A Lovász matrix for eight Majorana fermions with seven couplings

The γᵢ are Hermitian, with γᵢγⱼ + γⱼγᵢ = 2δᵢⱼ, and act on 16 states, of both fermion parities. A string is a Hermitian product such as iγ₁γ₂, and squares to 1. Enclose the lowest eigenvalue E₀ of
  (a) H = −iγ₃γ₇ + γ₁γ₂γ₄γ₅ − γ₁γ₂γ₅γ₈ − γ₁γ₃γ₆γ₈ − γ₁γ₄γ₅γ₈ + γ₂γ₃γ₄γ₆ + γ₂γ₃γ₅γ₇
  (b) H = −iγ₃γ₇ − γ₁γ₂γ₄γ₅ + 3γ₁γ₂γ₅γ₈ + 2γ₁γ₃γ₆γ₈ + 3γ₁γ₄γ₅γ₈ + 2γ₂γ₃γ₄γ₆ + γ₂γ₃γ₅γ₇

Bounds are rounded outwards (lower ones down, upper ones up). Percentages come from the rounded numbers as printed.

(a) These terms anticommute:
  iγ₃γ₇ with γ₁γ₃γ₆γ₈, γ₂γ₃γ₄γ₆
  γ₁γ₂γ₄γ₅ with γ₁γ₂γ₅γ₈, γ₁γ₃γ₆γ₈, γ₁γ₄γ₅γ₈
  γ₁γ₂γ₅γ₈ with γ₁γ₄γ₅γ₈, γ₂γ₃γ₄γ₆
  γ₁γ₃γ₆γ₈ with γ₂γ₃γ₅γ₇
  γ₁γ₄γ₅γ₈ with γ₂γ₃γ₄γ₆, γ₂γ₃γ₅γ₇
On any set of mutually anticommuting strings P, Σ⟨P⟩² ≤ 1, because the operator Σ⟨P⟩P has the mean Σ⟨P⟩² and squares to that same number. These inequalities can be added with weights. The weighted sets
  5 × {iγ₃γ₇, γ₂γ₃γ₄γ₆}
  7 × {γ₁γ₂γ₄γ₅, γ₁γ₂γ₅γ₈, γ₁γ₄γ₅γ₈}
  2 × {γ₁γ₂γ₅γ₈, γ₁γ₄γ₅γ₈, γ₂γ₃γ₄γ₆}
  1 × {iγ₃γ₇, γ₁γ₃γ₆γ₈}
  6 × {γ₁γ₃γ₆γ₈, γ₂γ₃γ₅γ₇}
add up to 6⟨iγ₃γ₇⟩² + 7⟨γ₁γ₂γ₄γ₅⟩² + 9⟨γ₁γ₂γ₅γ₈⟩² + 7⟨γ₁γ₃γ₆γ₈⟩² + 9⟨γ₁γ₄γ₅γ₈⟩² + 7⟨γ₂γ₃γ₄γ₆⟩² + 6⟨γ₂γ₃γ₅γ₇⟩² ≤ 21. By Cauchy–Schwarz, with each squared coupling divided by its coefficient in that sum,
  ⟨H⟩² ≤ 21·(1/6 + 1/7 + 1/9 + 1/7 + 1/9 + 1/7 + 1/6) = 62/3,
so E₀ ≥ −4.5461.

The strings γ₁γ₂γ₄γ₅, γ₁γ₂γ₅γ₈, γ₂γ₃γ₄γ₆, iγ₃γ₇, γ₁γ₃γ₆γ₈ form an odd cycle in which only neighbours anticommute, so such sets need not be optimal. Write H = Σ hₖPₖ, in the order of H's terms. For a real symmetric N ⪰ 0, the operator Σ NₖₗPₖPₗ is a sum of squares, and the entries of anticommuting pairs drop out of it. With Nₖₗ = −5hₖhₗ for commuting pairs, take N =
  [11, 5, −5, 1, −5, −6, 5]
  [5, 10, −6, 0, −1, −5, −5]
  [−5, −6, 8, −5, 5, 0, 5]
  [1, 0, −5, 7, −5, 5, −4]
  [−5, −1, 5, −5, 6, −1, 0]
  [−6, −5, 0, 5, −1, 9, −5]
  [5, −5, 5, −4, 0, −5, 14]
It is positive semidefinite, since
  xᵀNx = (1/6)(−5x₁ − x₂ + 5x₃ − 5x₄ + 6x₅ − x₆)² + (1/14)(5x₁ − 5x₂ + 5x₃ − 4x₄ − 5x₆ + 14x₇)² + (1/2982)(−73x₁ − 95x₂ + 25x₃ + 71x₄ + 115x₆)² + (1/37062)(−285x₁ − 367x₂ + 261x₃ + 235x₆)² + (1/8091)(93x₁ + 70x₂ − 37x₆)² + (1/60822)(218x₂ − 179x₆)² + (93/218)x₆².
All cross terms cancel in 5H² + Σ NₖₗPₖPₗ = 5·7 + 65. So H² ≤ 20 and E₀ ≥ −2√5 ≥ −4.4722.

For an upper bound, start from the uniform mixture with iγ₁γ₄ = iγ₃γ₇ = 1, iγ₂γ₅ = −1. With c = cos θ and s = sin θ, U = exp(iθG/2) has U†PU = cP + i·sPG if P anticommutes with G. Apply U in turn for
  G = iγ₄γ₈, c₁ = 21/29, s₁ = 20/29
  G = γ₂γ₄γ₆γ₇, c₂ = 15/17, s₂ = −8/17
  G = iγ₁γ₂γ₅γ₆γ₇γ₈, c₃ = 12/13, s₃ = 5/13
  G = iγ₁γ₂γ₃γ₄γ₇γ₈, c₄ = 24/25, s₄ = 7/25
Only products of the fixed strings have nonzero means in the starting state, so ⟨iγ₃γ₇⟩ = c₂c₃ = 180/221, ⟨γ₁γ₂γ₄γ₅⟩ = −c₁c₃c₄ = −6048/9425, ⟨γ₁γ₂γ₅γ₈⟩ = s₁c₂c₄ = 288/493, ⟨γ₁γ₃γ₆γ₈⟩ = s₃c₄ = 24/65, ⟨γ₁γ₄γ₅γ₈⟩ = c₃s₄ = 84/325, ⟨γ₂γ₃γ₄γ₆⟩ = s₂c₄ = −192/425, ⟨γ₂γ₃γ₅γ₇⟩ = −c₃c₄ = −288/325. This gives ⟨H⟩ = −180/221 − 6048/9425 − 288/493 − 24/65 − 84/325 − 192/425 − 288/325 ≤ −4.0059.

Hence −4.4722 ≤ E₀ ≤ −4.0059, a gap of 12% of the trial energy's depth below the spectrum's mean (at 0). Numerically (uncertified) E₀ ≈ −4.1269, so the lower bound has 74% of the slack.

(b) The weighted sets
  5 × {γ₁γ₂γ₄γ₅, γ₁γ₂γ₅γ₈, γ₁γ₄γ₅γ₈}
  10 × {γ₁γ₂γ₅γ₈, γ₁γ₄γ₅γ₈, γ₂γ₃γ₄γ₆}
  4 × {iγ₃γ₇, γ₁γ₃γ₆γ₈}
  4 × {γ₁γ₃γ₆γ₈, γ₂γ₃γ₅γ₇}
add up to 4⟨iγ₃γ₇⟩² + 5⟨γ₁γ₂γ₄γ₅⟩² + 15⟨γ₁γ₂γ₅γ₈⟩² + 8⟨γ₁γ₃γ₆γ₈⟩² + 15⟨γ₁γ₄γ₅γ₈⟩² + 10⟨γ₂γ₃γ₄γ₆⟩² + 4⟨γ₂γ₃γ₅γ₇⟩² ≤ 23. By Cauchy–Schwarz,
  ⟨H⟩² ≤ 23·(1/4 + 1/5 + 9/15 + 4/8 + 9/15 + 4/10 + 1/4) = 322/5,
so E₀ ≥ −8.0250.

With Nₖₗ = −5hₖhₗ for commuting pairs, take N =
  [20, −5, 15, −15, 15, −1, 5]
  [−5, 14, −6, −2, 0, 10, 5]
  [15, −6, 29, −30, 25, 12, −15]
  [−15, −2, −30, 38, −30, −20, 14]
  [15, 0, 25, −30, 25, 14, −9]
  [−1, 10, 12, −20, 14, 20, −10]
  [5, 5, −15, 14, −9, −10, 23]
It is positive semidefinite, since
  xᵀNx = (1/14)(−5x₁ + 14x₂ − 6x₃ − 2x₄ + 10x₆ + 5x₇)² + (1/25)(15x₁ + 25x₃ − 30x₄ + 25x₅ + 14x₆ − 9x₇)² + (1/70)(−15x₁ + 10x₃ − 6x₄ + 16x₆ − 27x₇)² + (1/30)(5x₁ + 6x₄ − 2x₆ + 8x₇)² + (1/6900)(−155x₁ + 92x₆ − 137x₇)² + (3/7636)(61x₁ + 83x₇)² + (37/166)x₁².
All cross terms cancel in 5H² + Σ NₖₗPₖPₗ = 5·29 + 169. So H² ≤ 314/5 and E₀ ≥ −7.9247.

For an upper bound, start from the uniform mixture with γ₁γ₄γ₅γ₈ = γ₁γ₃γ₆γ₈ = −1. Apply U in turn for
  G = iγ₂γ₄, c₁ = 21/29, s₁ = −20/29
  G = iγ₁γ₂γ₃γ₅γ₆γ₈, c₂ = 4/5, s₂ = −3/5
  G = γ₁γ₆γ₇γ₈, c₃ = 24/25, s₃ = −7/25
  G = iγ₁γ₂γ₅γ₆γ₇γ₈, c₄ = 24/25, s₄ = 7/25
Then ⟨iγ₃γ₇⟩ = −s₃c₄ = 168/625, ⟨γ₁γ₂γ₄γ₅⟩ = 0, ⟨γ₁γ₂γ₅γ₈⟩ = s₁ = −20/29, ⟨γ₁γ₃γ₆γ₈⟩ = −c₃c₄ = −576/625, ⟨γ₁γ₄γ₅γ₈⟩ = −c₁c₂c₄ = −2016/3625, ⟨γ₂γ₃γ₄γ₆⟩ = c₁s₂c₃ = −1512/3625, ⟨γ₂γ₃γ₅γ₇⟩ = −c₃s₄ = −168/625. This gives ⟨H⟩ = −168/625 + 3·(−20/29) + 2·(−576/625) + 3·(−2016/3625) + 2·(−1512/3625) − 168/625 ≤ −6.9523.

Hence −7.9247 ≤ E₀ ≤ −6.9523, a gap of 14% of the trial energy's depth below the spectrum's mean (at 0). Numerically E₀ ≈ −7.4813, so the upper bound has 54% of the slack.